Ground-state phase diagram of the 3-state Potts model on the simple cubic lattice

The infinite simple cubic lattice consists of the integer points (x, y, z), with metric R² = x² + y² + z². Each site has one of 3 colours s, and H = Σ J δ(sᵢ, sⱼ), counting each pair once, with couplings labelled by symmetry class.

class | R² | example | pairs per site
1 | 1 | (0,0,0) to (1,0,0) | 3
3 | 3 | (0,0,0) to (1,1,1) | 4

Bound the ground-state energy per site, E₀, for all real J₁ and J₃.

With spatial averages P = ⟨δ(sᵢ, sⱼ)⟩, the energy per site is E = 3J₁P₁ + 4J₃P₃. An inequality that holds in every state of a small cluster can be averaged over all the cluster's symmetry images. That makes it a linear constraint on these moments in any configuration, periodic or not. Below, a, b, c, … are the values on a cluster's sites, in order, and brackets give the classes of their pairs.

On the tetrahedron a (1,1,0), b (1,0,0), c (0,0,0), d (0,0,1) [ab, bc, cd in class 1; da in 3], one of a = b, b = c, c = d, d ≠ a must fail. Their failure rates obey 3(1 − P₁) + (P₃) ≥ 1, or L₁ = 2 − 3P₁ + P₃ ≥ 0.
On the 5-site cluster a (0,0,0), b (1,0,0), c (0,1,0), d (1,1,0), e (0,0,1), with [ab] for δ(a, b), add these lines, whose means follow the arrows:
  5([bd] + [cd]) + 3([ab] + [ac]) + 2[ae] → 18P₁
  −4[de] → −4P₃
  3[bc] + [ad] − 2([be] + [ce]) → 0, in a further class 2, with R² = 2
Over 3⁵ states the least sum is −1, so L₂ = 1 + 18P₁ − 4P₃ ≥ 0.

These, with the obvious P₁ ≥ 0, P₃ ≥ 0 and 1 − P₃ ≥ 0, enclose a polygon with 5 vertices. As E is linear, its least value at a vertex bounds E₀ from below.

vertex | k with Lₖ = 0 | P₁ | P₃ | E
I | 1 | 1 | 1 | 3J₁ + 4J₃
II | 1 | 2/3 | 0 | 2J₁
III | – | 0 | 0 | 0
IV | 2 | 0 | 1/4 | J₃
V | 2 | 1/6 | 1 | (J₁ + 8J₃)/2

Periodic structures realize these:
I: colour 1 everywhere.
II: colour 1 where z ≡ 0 mod 2; otherwise colour 2 (2-site cell).
III: colour 1 where x + y + z ≡ 0 mod 2; otherwise colour 2 (2-site cell).
IV: colour 1 where x + y − z ≡ 0 mod 3; colour 2 for 1; otherwise colour 3 (3-site cell).
V: colour 1 at (0,0,0); colour 2 at (1,0,0); otherwise colour 3, with periods (1,1,1), (1,−1,1), (−1,1,1) (4-site cell).

As all 5 are realized, the bound is always exact. A realized vertex is a ground state wherever no adjacent vertex (in brackets) is lower:
I: J₁ + 4J₃ ≤ 0 (II), J₁ ≤ 0 (V).
II: J₁ + 4J₃ ≥ 0 (I), J₁ ≤ 0 (III).
III: J₁ ≥ 0 (II), J₃ ≥ 0 (IV).
IV: J₃ ≤ 0 (III), J₁ + 6J₃ ≥ 0 (V).
V: J₁ ≥ 0 (I), J₁ + 6J₃ ≤ 0 (IV).

The last table starts from the box in which each moment has its own range, and admits the Lₖ by cluster size. It counts the region's vertices and those that a structure realizes. The searches whose results were kept took 0.1 s, with candidate clusters and inequalities already listed.

inequalities | vertices | realized | relative area
none | 4 | 2 | 1.30
up to 4 sites | 4 | 3 | 1.08
up to 5 sites | 5 | 5 | 1.00